Order of two Bloch levels at R in a simple cubic lattice with space group Pm3̄m

A particle in the infinite continuum has H = −∇² + V, with

V = −0.2 C₁ − 0.3 C₂ + 0.05 C₃
C₁ = cos x + cos y + cos z
C₂ = cos x cos y cos z
C₃ = cos 2x + cos 2y + cos 2z

Lengths are in units of a/2π and energies of (2πħ/a)²/2m, for a cube of side a. Reciprocal vectors G = (h, j, l) have integer entries, and |G|² = h² + j² + l².

At Bloch vector k = (1/2, 1/2, 1/2), sector A is even under (x, y, z) → (−y, −x, z) and (x, y, −z), and odd under (−x, y, z). Sector B is even under (−x, y, z), (x, −z, −y) and (z, y, x). Bound their lowest levels, E_A and E_B, and Δ = E_B − E_A. “+ cyclic” adds the two images, under x → y → z → x, of all the terms before it in its sum.

Bounds and percentage ranges are rounded outwards (lower limits down, upper ones up). Percentages, and bounds on Δ for this V, come from the printed numbers.

Term by term V ≥ −(0.2×3 + 0.3×1 + 0.05×3) = −1.05, and subdividing the cell proves V ≥ v = −0.751.

Sector A has symmetrized waves of kinetic energy 0.75, 2.75, 2.75, …, of which 13 are needed.

function | kinetic energy t | mean square
f₁ = sin(x/2) sin(y/2) cos(z/2) | 0.75 | 1/8
f₂ = sin(3x/2) sin(y/2) cos(z/2) + sin(x/2) sin(3y/2) cos(z/2) | 2.75 | 1/4
f₃ = sin(x/2) sin(y/2) cos(3z/2) | 2.75 | 1/8
f₄ = sin(3x/2) sin(3y/2) cos(z/2) | 4.75 | 1/8
f₅ = sin(3x/2) sin(y/2) cos(3z/2) + sin(x/2) sin(3y/2) cos(3z/2) | 4.75 | 1/4
f₆ = sin(5x/2) sin(y/2) cos(z/2) + sin(x/2) sin(5y/2) cos(z/2) | 6.75 | 1/4
f₇ = sin(3x/2) sin(3y/2) cos(3z/2) | 6.75 | 1/8
f₈ = sin(x/2) sin(y/2) cos(5z/2) | 6.75 | 1/8
f₉ = sin(5x/2) sin(3y/2) cos(z/2) + sin(3x/2) sin(5y/2) cos(z/2) | 8.75 | 1/4
f₁₀ = sin(5x/2) sin(y/2) cos(3z/2) + sin(x/2) sin(5y/2) cos(3z/2) | 8.75 | 1/4
f₁₁ = sin(3x/2) sin(y/2) cos(5z/2) + sin(x/2) sin(3y/2) cos(5z/2) | 8.75 | 1/4
f₁₂ = sin(5x/2) sin(3y/2) cos(3z/2) + sin(3x/2) sin(5y/2) cos(3z/2) | 10.75 | 1/4
f₁₃ = sin(7x/2) sin(y/2) cos(z/2) + sin(x/2) sin(7y/2) cos(z/2) | 12.75 | 1/4

C₁f₁ = −(1/2) f₁ + (1/2) f₂ + (1/2) f₃
C₂f₁ = (1/8) f₁ − (1/8) f₂ + (1/8) f₃ + (1/8) f₄ − (1/8) f₅ + (1/8) f₇
C₃f₁ = −(1/2) f₂ + (1/2) f₃ + (1/2) f₆ + (1/2) f₈
Vf₁ = 0.0625 f₁ − 0.0875 f₂ − 0.1125 f₃ − 0.0375 f₄ + 0.0375 f₅ + 0.025 f₆ − 0.0375 f₇ + 0.025 f₈
C₁f₂ = f₁ + f₄ + (1/2) f₅ + (1/2) f₆
C₂f₂ = −(1/4) f₁ + (1/8) f₂ − (1/4) f₃ + (1/8) f₅ − (1/8) f₆ + (1/8) f₉ − (1/8) f₁₀ + (1/8) f₁₂
C₃f₂ = −f₁ − f₄ + (1/2) f₅ + (1/2) f₉ + (1/2) f₁₁ + (1/2) f₁₃
Vf₂ = −0.175 f₁ − 0.0375 f₂ + 0.075 f₃ − 0.25 f₄ − 0.1125 f₅ − 0.0625 f₆ − 0.0125 f₉ + 0.0375 f₁₀ + 0.025 f₁₁ − 0.0375 f₁₂ + 0.025 f₁₃

So f₁ has energy θ = 0.75 + 0.0625 = 0.8125, and squared couplings (after normalization) w₂ = 0.0875²×2 = 0.0153125, w₃ = 0.1125² = 81/6400, w₄ = 0.0375² = 9/6400, w₅ = 0.0375²×2 = 0.0028125, w₆ = 0.025²×2 = 0.00125, w₇ = 0.0375² = 9/6400 and w₈ = 0.025² = 0.000625. Orthogonal to f₁ and f₂, H ≥ t + v ≥ 2.75 − 0.751 = 1.999. So E = 0.7926 is a lower bound if the Schur complement of H − E on f₁ and f₂ is nonnegative. Each other function lowers that by at most the product of its couplings over t + v − E, which leaves 1/8 × [[a, b], [b, c]], with
a = 0.0199 − (81/6400)/1.2064 − (27/6400)/3.2064 − (21/6400)/5.2064 ≥ 0.00746
c = 3.8398 − 0.005625/1.2064 − 0.0878125/3.2064 − 0.0078125/5.2064 − 0.004375/7.2064 − 0.0028125/9.2064 − 0.00125/11.2064 ≥ 3.80522
|b| = |−0.175 + 0.0084375/1.2064 − 0.0009375/3.2064 + 0.003125/5.2064| ≤ 0.1677
As a > 0 and ac ≥ b², E_A ≥ 0.7926. From above, f₁ + u f₂ has energy (0.8125 − 0.35 u + 5.425 u²)/(1 + 2 u²), and u = 0.046 gives E_A ≤ 0.8045.

Sector B starts at t = 0.75, 2.75, 4.75, …, of which eight are needed.

function | t | mean square
g₁ = cos(x/2) cos(y/2) cos(z/2) | 0.75 | 1/8
g₂ = cos(3x/2) cos(y/2) cos(z/2) + cyclic | 2.75 | 3/8
g₃ = cos(3x/2) cos(3y/2) cos(z/2) + cyclic | 4.75 | 3/8
g₄ = cos(5x/2) cos(y/2) cos(z/2) + cyclic | 6.75 | 3/8
g₅ = cos(3x/2) cos(3y/2) cos(3z/2) | 6.75 | 1/8
g₆ = cos(5x/2) cos(3y/2) cos(z/2) + cos(5x/2) cos(y/2) cos(3z/2) + cyclic | 8.75 | 3/4
g₇ = cos(5x/2) cos(3y/2) cos(3z/2) + cyclic | 10.75 | 3/8
g₈ = cos(7x/2) cos(y/2) cos(z/2) + cyclic | 12.75 | 3/8

C₁g₁ = (3/2) g₁ + (1/2) g₂
C₂g₁ = (1/8) g₁ + (1/8) g₂ + (1/8) g₃ + (1/8) g₅
C₃g₁ = (1/2) g₂ + (1/2) g₄
Vg₁ = −0.3375 g₁ − 0.1125 g₂ − 0.0375 g₃ + 0.025 g₄ − 0.0375 g₅
C₁g₂ = (3/2) g₁ + g₂ + g₃ + (1/2) g₄
C₂g₂ = (3/8) g₁ + (1/4) g₂ + (1/8) g₃ + (1/8) g₄ + (1/8) g₆ + (1/8) g₇
C₃g₂ = (3/2) g₁ + g₃ + (1/2) g₆ + (1/2) g₈
Vg₂ = −0.3375 g₁ − 0.275 g₂ − 0.1875 g₃ − 0.1375 g₄ − 0.0125 g₆ − 0.0375 g₇ + 0.025 g₈

Here θ = 0.75 − 0.3375 = 0.4125, and w₂ = 0.1125²×3 = 243/6400, w₃ = 0.0375²×3 = 27/6400, w₄ = 0.025²×3 = 0.001875 and w₅ = 0.0375² = 9/6400. Keeping g₁ and g₂, with E = 0.3919 below 4.75 − 0.751:
a = 0.0206 − (27/6400)/3.6071 − (21/6400)/5.6071 ≥ 0.01884
c = 6.2493 − (27/256)/3.6071 − (363/6400)/5.6071 − 0.0009375/7.6071 − (27/6400)/9.6071 − 0.001875/11.6071 ≥ 6.20922
|b| = |−0.3375 − (27/1280)/3.6071 + 0.0103125/5.6071| ≤ 0.34151
As a > 0 and ac ≥ b², E_B ≥ 0.3919. From above, g₁ + u g₂ has energy (0.4125 − 0.675 u + 7.425 u²)/(1 + 3 u²), and u = 0.054 gives E_B ≤ 0.3943.

So far −0.4126 ≤ Δ ≤ −0.3983, which already puts B lower. Now let P project on a sector's n functions of least kinetic energy, listed above or not. Ritz's upper bound ignores the rest. Schur's lower bound keeps the couplings to them, but lowers V to −0.751 among them. Aronszajn's lowers W = V + 0.751 ≥ 0 to WP(PWP)⁻¹PW, and also bounds the second level, which Temple's inequality needs.

sector | n | Ritz (upper) | Schur | Aronszajn | Temple | (upper − best lower)/splitting | time
A | 1 | 0.813 | 0.787 | 0.788 | 0.782 | 6.2% | 9 ms
A | 3 | 0.7990 | 0.7972 | 0.7972 | 0.7954 | 0.44% | 5 ms
A | 8 | 0.797542 | 0.797530 | 0.797530 | 0.797495 | 0.0030% | 4 ms
A | 22 | 0.79753131 | 0.79753128 | 0.79753128 | 0.79753116 | 7.4×10⁻⁶% | 6 ms
B | 1 | 0.413 | 0.387 | 0.388 | 0.385 | 6.2% | 5 ms
B | 3 | 0.39267 | 0.39222 | 0.39222 | 0.39148 | 0.11% | 10 ms
B | 7 | 0.3922777 | 0.3922765 | 0.3922765 | 0.3922716 | 0.00030% | 8 ms

Hence −0.40525481 ≤ Δ ≤ −0.40525358, and B is lower. Among all the levels at this k (uncertified), E_A is shared by bands 5 to 7 and E_B is band 1.

First-order perturbation theory gives Δ = −0.4. Second order gives 0.8125 − (179/6400)/2 − (27/6400)/4 − (21/6400)/6 ≈ 0.796914 for A, which is provably too low, by about 0.15% of |Δ|. For B it gives 0.4125 − (243/6400)/2 − (27/6400)/4 − (21/6400)/6 ≈ 0.391914, which is provably too low, by 0.089% to 0.090% of |Δ|.

With λV in place of V, the two unrounded second-order sums predict Δ ≈ −0.4 λ − 0.005 λ².

λ | predicted | certified Δ
−1 | 0.395 | [0.395, 0.396]
0.25 | −0.100 | [−0.101, −0.100]
0.5 | −0.201 | [−0.202, −0.201]
1 | −0.405 | [−0.406, −0.405]
2 | −0.820 | [−0.821, −0.820]
4 | −1.68 | [−1.66, −1.65]